A wire network of eight cells at flux 1/3 per square

· 1 2 · ·
· 3 3 · ·
4 5 6 7 8

Equal digits mark the unit squares of one cell, and thin wires follow the cells' outlines. With f = 1/3 flux quanta per square, bound the lowest eigenvalue λ of (−i d/ds − a)², where a is the vector potential along a wire and junctions are Kirchhoff. In a superconductor, λ sets the Little–Parks shift of Tc.

Bounds are rounded outwards (lower ones down, upper ones up). Percentages come from the printed bounds.

From the picture's lower left corner, the junctions are at A(2, 3), B(1, 2), C(2, 2), D(3, 2), E(1, 1), F(2, 1), G(3, 1), H(4, 1), I(1, 0), J(2, 0), K(3, 0), L(4, 0). A ring of length P whose flux is δ from an integer costs at least (2πδ/P)². Share out each wire's kinetic energy among rings:

cells enclosed | wires | P | flux | level | share | share×level ≥
1 | AB AC BC | 4 | 1/3 | π²/36 | 1/3 | 0.0913
2 | AC AD CD | 4 | 1/3 | π²/36 | 1/3 | 0.0913
3 | BC BE CD DG EF FG | 6 | 2/3 | π²/81 | 2/3 | 0.0812
4 | EI EI′ | 4 | 1/3 | π²/36 | 1/3 | 0.0913
5 | EF EI FJ IJ | 4 | 1/3 | π²/36 | 1/3 | 0.0913
6 | FG FJ GK JK | 4 | 1/3 | π²/36 | 1/3 | 0.0913
7 | GH GK HL KL | 4 | 1/3 | π²/36 | 1/3 | 0.0913
8 | HL HL′ | 4 | 1/3 | π²/36 | 1/3 | 0.0913
1, 2, 3, 5, 6, 7 | AB AD BE DG EI GH HL IJ JK KL | 12 | 7/3 | π²/324 | 1/3 | 0.0101

No wire's shares may exceed 1 in all, and each wire collects share×level from every ring through it. The phase θ is for later.

wire | cells beside it | ℓ | θ = 2πf∫x dy | share used | cost per probability
AB | 1 | 2 | −2π/3 | 2/3 | 0.0913 + 0.0101 = 0.1014
AC | 1, 2 | 1 | −4π/3 | 2/3 | 0.0913 + 0.0913 = 0.1826
AD | 2 | 2 | −2π | 2/3 | 0.0913 + 0.0101 = 0.1014
BC | 1, 3 | 1 | 0 | 1 | 0.0913 + 0.0812 = 0.1725
BE | 3 | 1 | −2π/3 | 1 | 0.0812 + 0.0101 = 0.0913
CD | 2, 3 | 1 | 0 | 1 | 0.0913 + 0.0812 = 0.1725
DG | 3 | 1 | −2π | 1 | 0.0812 + 0.0101 = 0.0913
EF | 3, 5 | 1 | 0 | 1 | 0.0812 + 0.0913 = 0.1725
EI | 4, 5 | 1 | −2π/3 | 1 | 0.0913 + 0.0913 + 0.0101 = 0.1927
EI′ | 4 | 3 | 0 | 1/3 | 0.0913
FG | 3, 6 | 1 | 0 | 1 | 0.0812 + 0.0913 = 0.1725
FJ | 5, 6 | 1 | −4π/3 | 2/3 | 0.0913 + 0.0913 = 0.1826
GH | 7 | 1 | 0 | 2/3 | 0.0913 + 0.0101 = 0.1014
GK | 6, 7 | 1 | −2π | 2/3 | 0.0913 + 0.0913 = 0.1826
HL | 7, 8 | 1 | −8π/3 | 1 | 0.0913 + 0.0913 + 0.0101 = 0.1927
HL′ | 8 | 3 | −10π/3 | 1/3 | 0.0913
IJ | 5 | 1 | 0 | 2/3 | 0.0913 + 0.0101 = 0.1014
JK | 6 | 1 | 0 | 2/3 | 0.0913 + 0.0101 = 0.1014
KL | 7 | 1 | 0 | 2/3 | 0.0913 + 0.0101 = 0.1014

The cheapest wire bounds the whole, so λ ≥ 0.0913, set by BE, DG, EI′ and HL′. From above, London's trial state has constant modulus. If its phase winds (0, 0, 1, 0, 0, 1, 0, 0) times around the cells, its loop currents 2πj obey Kirchhoff's equations, with lengths as resistances and winding − flux as the source:

4j₁ − j₂ − j₃ = −1/3
−j₁ + 4j₂ − j₃ = −1/3
−j₁ − j₂ + 6j₃ − j₅ − j₆ = 1 − 2/3
4j₄ − j₅ = −1/3
−j₃ − j₄ + 4j₅ − j₆ = −1/3
−j₃ − j₅ + 4j₆ − j₇ = 1 − 1/3
−j₆ + 4j₇ − j₈ = −1/3
−j₇ + 4j₈ = −1/3

Thus j ≈ (−0.099353, −0.099353, 0.035273, −0.099353, −0.064080, 0.141093, −0.073486, −0.101705), and Σj×(right side) ≈ 0.28493. Times 4π², over the total length 25, this gives λ ≤ 0.4500. The windings (0, 0, 1, 0, 0, 0, 1, 0) give the next-lowest value, 0.4630.

Solving on each wire gives an exact count. The levels below k² number Σ⌊kℓ/π⌋ plus the negative pivots of the Hermitian matrix with diagonal Σ cot kℓ and off-diagonals −Σexp(iθ)/sin kℓ.

Here every kℓ is below π, so only the pivots count.

k | pivots, A to L | count
0.6168 | 2.11, 2.64, 1.97, 1.81, 2.29, 2.92, 2.82, 1.47, 0.693, 1.43, 1.13, 0.0033 | 0
0.6169 | 2.11, 2.64, 1.96, 1.80, 2.29, 2.92, 2.82, 1.47, 0.690, 1.43, 1.12, −0.0090 | 1

The count gives 0.38044 ≤ λ ≤ 0.38057. The rings reach 24% of that upper bound, and London's exceeds it by 18%.

The three methods at this and other fields:

flux f | rings' bound, best shares | λ | London's bound | windings
1/16 | 0.0185 | 0.0344 to 0.0345 | 0.0348 | (0, 0, 0, 0, 0, 0, 0, 0)
1/8 | 0.0617 | 0.129 to 0.130 | 0.139 | (0, 0, 0, 0, 0, 0, 0, 0)
3/16 | 0.0981 | 0.176 to 0.177 | 0.192 | (0, 0, 1, 0, 0, 0, 0, 0)
1/4 | 0.147 | 0.261 to 0.262 | 0.280 | (0, 0, 1, 0, 0, 0, 0, 0)
1/3 | 0.0937 | 0.38044 to 0.38057 | 0.450 | (0, 0, 1, 0, 0, 1, 0, 0)
3/8 | 0.153 | 0.431 to 0.432 | 0.505 | (0, 0, 1, 0, 1, 0, 1, 0)
1/2 | 0.154 | 0.414 to 0.415 | 0.515 | (0, 1, 1, 0, 1, 0, 1, 0)